Self-gravitating matter in 2D: 17 fermions (10 up, 7 down)

In the 2D continuum, with ħ = G = m = 1, 17 fermions (10 up, 7 down) have H = Σ pᵢ²/2 − Σ 1/rᵢⱼ, with 136 pairs. Bound the lowest energy E at zero total momentum.

Final and intermediate bounds are rounded outwards (lower ones down, upper ones up). Gaps come from the printed bounds.

1. Pairs. Since Σ pᵢ² = Σ (pᵢ − pⱼ)²/17, H is 2/17 of a sum over pairs of −∇² − 17/(2r), whose lowest even and odd levels are −289/4 and −289/36. Ignoring the Pauli principle, E ≥ −16·(289/4) = −1156.
The swaps of internal states sum to at least the total content (column − row) of the Young diagram with rows 10, 7, which is 45 + 14 = 59. So on average at least 195/2 pairs are odd in space, and E ≥ −(2/17)((77/2)(289/4) + (195/2)(289/36)) = −1258/3 ≥ −419.34.

2. Each particle as a nucleus. Following Lévy-Leblond, H = Σᵢ Σⱼ (pⱼ²/32 − 1/(2rᵢⱼ)) over j ≠ i. For each i the other 16 are independent fermions with levels −2/n², where n = 1/2, 3/2, 5/2, … has 1, 3, 5, … orbitals.
For ten choices of i they fill the shells as 2, 6, 8, and Σ 1/n² = 2/(1/4) + 6/(9/4) + 8/(25/4) = 896/75.
For seven choices of i they fill the shells as 2, 6, 7, 1, and Σ 1/n² = 2/(1/4) + 6/(9/4) + 7/(25/4) + 1/(49/4) = 43616/3675.
So E ≥ −2·(10·(896/75) + 7·(43616/3675)) ≥ −405.09.

3. A determinant. Fill the unit oscillator's orbitals, labelled by right and left circular quanta: (0,0) (1,0) (0,1) (2,0) (1,1) (0,2) (3,0) (2,1) (1,2) (0,3) for spin up; (0,0) (1,0) (0,1) (2,0) (1,1) (0,2) (2,1) for spin down. The pair distribution follows from the form factors ⟨a|e^(ik·r)|b⟩, quoted without e^(−x/2), where x = k²/2. Each mode contributes the Laguerre polynomial Lₙ(y) on the diagonal, and the squared modulus (m!/n!)y^(n−m)[Lₘ^(n−m)(y)]² between m < n quanta, with y = x/2.
The diagonal form factors sum to 17 − 31x/2 + 29x²/8 − 11x³/48, whose square is 289 − 527x + 727x²/2 − 721x³/6 + 3887x⁴/192 − 319x⁵/192 + 121x⁶/2304.
Exchange removes the sum of all squared moduli, 10 + 10x² − 5x³ + 25x⁴/12 − x⁵/3 + x⁶/36 (spin up) and 7 + 15x²/4 − x³/2 + 13x⁴/64 − x⁵/64 + x⁶/256 (spin down).
Halving the rest, Σ⟨e^(ik·rᵢⱼ)⟩ = (136 − 527x/2 + 1399x²/8 − 172x³/3 + 431x⁴/48 − 21x⁵/32 + x⁶/96)e^(−x). By Fourier transformation, xʲe^(−x) adds to ⟨rˢ⟩ the Gaussian's value times (−s/2)(1 − s/2)…(j − 1 − s/2).
In Σ⟨1/rᵢⱼ⟩ the powers of x count as 1, 1/2, 3/4, 15/8, … times √(π/2), which gives (136 − 527/4 + 4197/32 − 215/2 + 15085/256 − 19845/1024 + 3465/2048)·√(π/2) ≥ 86.659.
No particle can lose a quantum, so the centre of mass is in its ground state, and the relative motion has the oscillator energy 31 + 16 = 47, half of it kinetic.
The best dilation gives E ≤ −86.659²/94 ≤ −79.89. Jensen's inequality with Σ⟨rᵢⱼ²⟩ = 799 would have given only −136³/(799·94) ≤ −33.49.

Result: −405.09 ≤ E ≤ −79.89. Relative to the trial state's total binding, 79.89, the gaps are 1347% (pairs), 425% (even and odd pairs) and 407% (Lévy-Leblond). As bosons in one Gaussian, the 17 would reach −(136·√(π/2))²/32 ≤ −907.92, so the Pauli principle costs at least 502.83.

Second case. With ħ = G = m = 1, 17 fermions (9 up, 8 down) have H = Σ pᵢ²/2 − Σ 1/rᵢⱼ, with 136 pairs.

1. Pairs. Since Σ pᵢ² = Σ (pᵢ − pⱼ)²/17, H is 2/17 of a sum over pairs of −∇² − 17/(2r), whose lowest even and odd levels are −289/4 and −289/36. Ignoring the Pauli principle, E ≥ −16·(289/4) = −1156.
The swaps of internal states sum to at least the total content (column − row) of the Young diagram with rows 9, 8, which is 36 + 20 = 56. So on average at least 96 pairs are odd in space, and E ≥ −(2/17)(40·(289/4) + 96·(289/36)) = −1292/3 ≥ −430.67.

2. Each particle as a nucleus. Following Lévy-Leblond, H = Σᵢ Σⱼ (pⱼ²/32 − 1/(2rᵢⱼ)) over j ≠ i. For each i the other 16 are independent fermions with levels −2/n², where n = 1/2, 3/2, 5/2, … has 1, 3, 5, … orbitals.
For 17 choices of i they fill the shells as 2, 6, 8, and Σ 1/n² = 2/(1/4) + 6/(9/4) + 8/(25/4) = 896/75.
So E ≥ −2·(17·(896/75)) = −30464/75 ≥ −406.19.

3. A determinant. Fill the unit oscillator's orbitals, labelled by right and left circular quanta: (0,0) (1,0) (0,1) (2,0) (1,1) (0,2) (3,0) (2,1) (1,2) for spin up; (0,0) (1,0) (0,1) (2,0) (1,1) (0,2) (2,1) (1,2) for spin down.
The diagonal form factors sum to 17 − 31x/2 + 31x²/8 − 13x³/48, whose square is 289 − 527x + 372x² − 388x³/3 + 4495x⁴/192 − 403x⁵/192 + 169x⁶/2304.
Exchange removes the sum of all squared moduli, 9 + 31x²/4 − 7x³/2 + 287x⁴/192 − 47x⁵/192 + 49x⁶/2304 (spin up) and 8 + 11x²/2 − 2x³ + 29x⁴/32 − 5x⁵/32 + x⁶/64 (spin down).
Halving the rest, Σ⟨e^(ik·rᵢⱼ)⟩ = (136 − 527x/2 + 1435x²/8 − 743x³/12 + 2017x⁴/192 − 163x⁵/192 + 7x⁶/384)e^(−x).
In Σ⟨1/rᵢⱼ⟩ the powers of x count as 1, 1/2, 3/4, 15/8, … times √(π/2), which gives (136 − 527/4 + 4305/32 − 3715/32 + 70595/1024 − 51345/2048 + 24255/8192)·√(π/2) ≥ 87.127.
No particle can lose a quantum, so the centre of mass is in its ground state, and the relative motion has the oscillator energy 31 + 16 = 47, half of it kinetic.
The best dilation gives E ≤ −87.127²/94 ≤ −80.75. Jensen's inequality with Σ⟨rᵢⱼ²⟩ = 799 would have given only −136³/(799·94) ≤ −33.49.

Result: −406.19 ≤ E ≤ −80.75. Relative to the trial state's total binding, 80.75, the gaps are 1332% (pairs), 433% (even and odd pairs) and 403% (Lévy-Leblond). As bosons in one Gaussian, the 17 would reach −(136·√(π/2))²/32 ≤ −907.92, so the Pauli principle costs at least 501.73.